Free energy of the four-state Potts antiferromagnet on the Cairo pentagonal lattice with two types of bond

The infinite Cairo pentagonal lattice has sites A to F in each cell (x,y). With a bare letter meaning cell 0, the bonds of type 1 are the translates of A–B, A–E(0,−1), B–C(1,0), B–D, B–F(0,−1), C–E, D–E and E–F(−1,0); those of type 2 are the translates of A–C and D–F. Each site has one of the colours a, b, c, d, and δᵢⱼ is 1 for equal colours and 0 otherwise. The Boltzmann weight has a factor (1/4)^δᵢⱼ for each bond of type 1 and (2/3)^δᵢⱼ for each bond of type 2. Z sums these weights on a box of N sites with free boundaries. Bound p = lim (ln Z)/N, which is −βf per site.

Bounds are rounded outwards (lower ones down, upper ones up). Gaps and percentages come from the printed numbers.

The best product state found is uniform. By Gibbs–Bogoliubov, p is at least any state's entropy plus its mean log weight, here ln 4 + (1/3) ln(1/4) + (1/12) ln(2/3), so p ≥ 0.8904.

Order the sites by y, then x, then letter, and write the weight as a product of one factor W per site, which depends on that site and on a few earlier ones, its shield. Summing over the last site turns its W into a number R(shield), and so on backwards, so each site multiplies Z by between min R and max R. Moving a positive factor from some sites in one W to their translates in another leaves p unchanged, and can make R more even. Each site is numbered 0, and its shield 1, 2, … is the first k of its list, but always includes those before the semicolon, with which it interacts.
A: E(0,−1); F(0,−1), B(−1,0), F(−1,0), E(1,−1), F(1,−1)
B: A, F(0,−1); F(−1,0), E(1,−1), B(−1,0), F(1,−1)
C: A, B(−1,0); F(−1,0), B, E(−1,0), F(1,−1)
D: B; F(−1,0), C, F(1,−1), E(1,−1), E(−1,0)
E: D, C, F(−1,0); E(−1,0), B, F(1,−1)
F: D; E, B, F(1,−1), E(1,−1), F(−1,0)
Shield states are listed up to permuting the colours.

With nothing moved, only the sites that interact with site 0 matter.
A: W = (1/4)^δ₀₁, and R = 1/4 + 3 = 13/4 always.
B: W = (1/4)^(δ₀₁ + δ₀₂), so R(aa) = 1/16 + 3 = 49/16, R(ab) = 2×1/4 + 2 = 5/2.
C: W = (1/4)^δ₀₂ · (2/3)^δ₀₁, so R(aa) = 1/6 + 3 = 19/6, R(ab) = 2/3 + 1/4 + 2 = 35/12.
D: W = (1/4)^δ₀₁, and R = 1/4 + 3 = 13/4 always.
E: W = (1/4)^(δ₀₁ + δ₀₂ + δ₀₃), so R(aaa) = 1/64 + 3 = 193/64, R(aab) = R(aba) = R(abb) = 1/16 + 1/4 + 2 = 37/16, R(abc) = 3×1/4 + 1 = 7/4.
F: W = (2/3)^δ₀₁, and R = 2/3 + 3 = 11/3 always.
Hence 13/4 × 5/2 × 35/12 × 13/4 × 7/4 × 11/3 ≤ e^(6p) ≤ 13/4 × 49/16 × 19/6 × 13/4 × 193/64 × 11/3, and 1.033 ≤ p ≤ 1.173.

At k = 2, move factors from 1,2 of A to 2,0 of F; 1,2 of B to 0,2 of A and 1,3 of E to 0,2 of D.
A: W = (1/4)^δ₀₁ · (17/16)^δ₁₂ · (11/9)^δ₀₂, so R(aa) = 187/576 + 3×17/16 = 2023/576, R(ab) = 1/4 + 11/9 + 2 = 125/36.
B: W = (1/4)^(δ₀₁ + δ₀₂) · (9/11)^δ₁₂, so R(aa) = 9/176 + 3×9/11 = 441/176, R(ab) = 2×1/4 + 2 = 5/2.
C: W = (1/4)^δ₀₂ · (2/3)^δ₀₁, so R(aa) = 1/6 + 3 = 19/6, R(ab) = 2/3 + 1/4 + 2 = 35/12.
D: W = (1/4)^δ₀₁ · (4/3)^δ₀₂, so R(aa) = 1/3 + 3 = 10/3, R(ab) = 1/4 + 4/3 + 2 = 43/12.
E: W = (1/4)^(δ₀₁ + δ₀₂ + δ₀₃) · (3/4)^δ₁₃, so R(aaa) = 3/256 + 3×3/4 = 579/256, R(aab) = R(abb) = 1/16 + 1/4 + 2 = 37/16, R(aba) = 3/64 + 3/16 + 2×3/4 = 111/64, R(abc) = 3×1/4 + 1 = 7/4.
F: W = (2/3)^δ₀₁ · (16/17)^δ₀₂, so R(aa) = 32/51 + 3 = 185/51, R(ab) = 2/3 + 16/17 + 2 = 184/51.
Hence 125/36 × 5/2 × 35/12 × 10/3 × 111/64 × 184/51 ≤ e^(6p) ≤ 2023/576 × 441/176 × 19/6 × 43/12 × 37/16 × 185/51, and 1.044 ≤ p ≤ 1.122.

At k = 3, move factors from 1,2 of A to 2,0 of F; 1,2 of B to 0,2 of A; 1,2 of C to 0,3 of A; 2,3 of C to 3,0 of F; 1,2 of D to 0,3 of B; 2,3 of E to 0,3 of C; 1,2 of E to 0,3 of D and 1,3 of E to 0,2 of D.
A: W = (1/4)^δ₀₁ · (19/18)^δ₁₂ · (11/9)^δ₀₂ · (13/12)^δ₀₃, so R(aaa) = 0.3494 + 3×1.0556 ≈ 3.516, R(aab) = 0.3225 + 1.1435 + 2×1.0556 ≈ 3.577, R(aba) = 0.271 + 1.222 + 2 = 3.493, R(abb) = 0.250 + 1.324 + 2 = 3.574, R(abc) = 0.2500 + 1.2222 + 1.0833 + 1 ≈ 3.556.
B: W = (1/4)^(δ₀₁ + δ₀₂) · (9/11)^δ₁₂ · (21/22)^δ₀₃, so R(aaa) = 0.049 + 3×0.818 = 2.503, R(aab) = 0.051 + 0.781 + 2×0.818 = 2.468, R(aba) = R(abb) = 0.239 + 0.250 + 2 = 2.489, R(abc) = 2×0.250 + 0.955 + 1 = 2.455.
C: W = (1/4)^δ₀₂ · (2/3)^δ₀₁ · (12/13)^δ₁₂ · (30/29)^δ₂₃ · (6/5)^δ₀₃, so R(aaa) = 72/377 + 3×360/377 = 1152/377, R(aab) = 2/13 + 72/65 + 2×12/13 = 202/65, R(aba) = 4/5 + 1/4 + 2 = 61/20, R(abb) = 20/29 + 9/29 + 2×30/29 = 89/29, R(abc) = 2/3 + 1/4 + 6/5 + 1 = 187/60.
D: W = (1/4)^δ₀₁ · (22/21)^δ₁₂ · (6/5)^(δ₀₂ + δ₀₃), so R(aaa) = 66/175 + 3×22/21 = 88/25, R(aab) = 11/35 + 44/35 + 2×22/21 = 11/3, R(aba) = 3/10 + 6/5 + 2 = 7/2, R(abb) = 1/4 + 36/25 + 2 = 369/100, R(abc) = 1/4 + 2×6/5 + 1 = 73/20.
E: W = (1/4)^(δ₀₁ + δ₀₂ + δ₀₃) · (5/6)^(δ₁₂ + δ₁₃ + δ₂₃), so R(aaa) = 0.0090 + 3×0.5787 ≈ 1.745, R(aab) = R(aba) = R(abb) = 0.0521 + 0.2083 + 2×0.8333 = 1.927, R(abc) = 3×0.250 + 1 = 1.750.
F: W = (2/3)^δ₀₁ · (18/19)^δ₀₂ · (29/30)^δ₀₃, so R(aaa) = 58/95 + 3 = 343/95, R(aab) = 12/19 + 29/30 + 2 = 2051/570, R(aba) = 29/45 + 18/19 + 2 = 3071/855, R(abb) = 2/3 + 87/95 + 2 = 1021/285, R(abc) = 2/3 + 18/19 + 29/30 + 1 = 2041/570.
Hence, rounding outwards, 3.493 × 2.454 × 61/20 × 7/2 × 1.745 × 2041/570 ≤ e^(6p) ≤ 3.578 × 2.504 × 187/60 × 369/100 × 1.928 × 343/95, and 1.058 ≤ p ≤ 1.096.

Next, arbitrary moved factors are optimized for each side separately, the lower one by a local search. The upper bound is then the Markov entropy decomposition, which replaces the entropy per site by that of a site given its shield. Gaps are relative to Δ = p − 0.8904, the gain over uniformly random states, which is 0.190 at the midpoint of the best bounds.
k | shield states | p ≥ | p ≤ | gap/Δ | time
1 | 12 | 1.033 | 1.173 | 74% | 0.09 s
2 | 15 | 1.046 | 1.118 | 38% | 0.1 s
3 | 30 | 1.070 | 1.086 | 8.4% | 0.1 s
4 | 90 | 1.0788 | 1.0821 | 1.7% | 0.2 s
5 | 306 | 1.07971 | 1.08019 | 0.25% | 0.3 s
6 | 1,122 | 1.079896 | 1.079969 | 0.038% | 1 s

The Bethe approximation, 1.08044, lies 0.25% of Δ above the best upper bound. At k = 5, the upper bound is 1.173 with nothing moved, no better with one-site factors, 1.08654 with pairs, 1.08024 with triples and 1.08019 with four-site factors, as with all factors.

The local distribution that attains the k = 6 upper bound has, uncertified, ⟨δᵢⱼ⟩ = 0.077 on type 1 and ⟨δᵢⱼ⟩ = 0.185 on type 2, against 0.250 and 0.250 in the product state. With the weight (2/3)^(δᵢⱼ) changed to w^(δᵢⱼ), the bounds on p are these.
w | product state ≥ | k = 5 ≥ | k = 5 ≤
1/3 | 0.832 | 1.0471 | 1.0485
1/2 | 0.866 | 1.06380 | 1.06471
3/5 | 0.881 | 1.07344 | 1.07408
2/3 | 0.890 | 1.07971 | 1.08019
3/4 | 0.900 | 1.08739 | 1.08772
4/5 | 0.905 | 1.09191 | 1.09216
7/8 | 0.913 | 1.09854 | 1.09876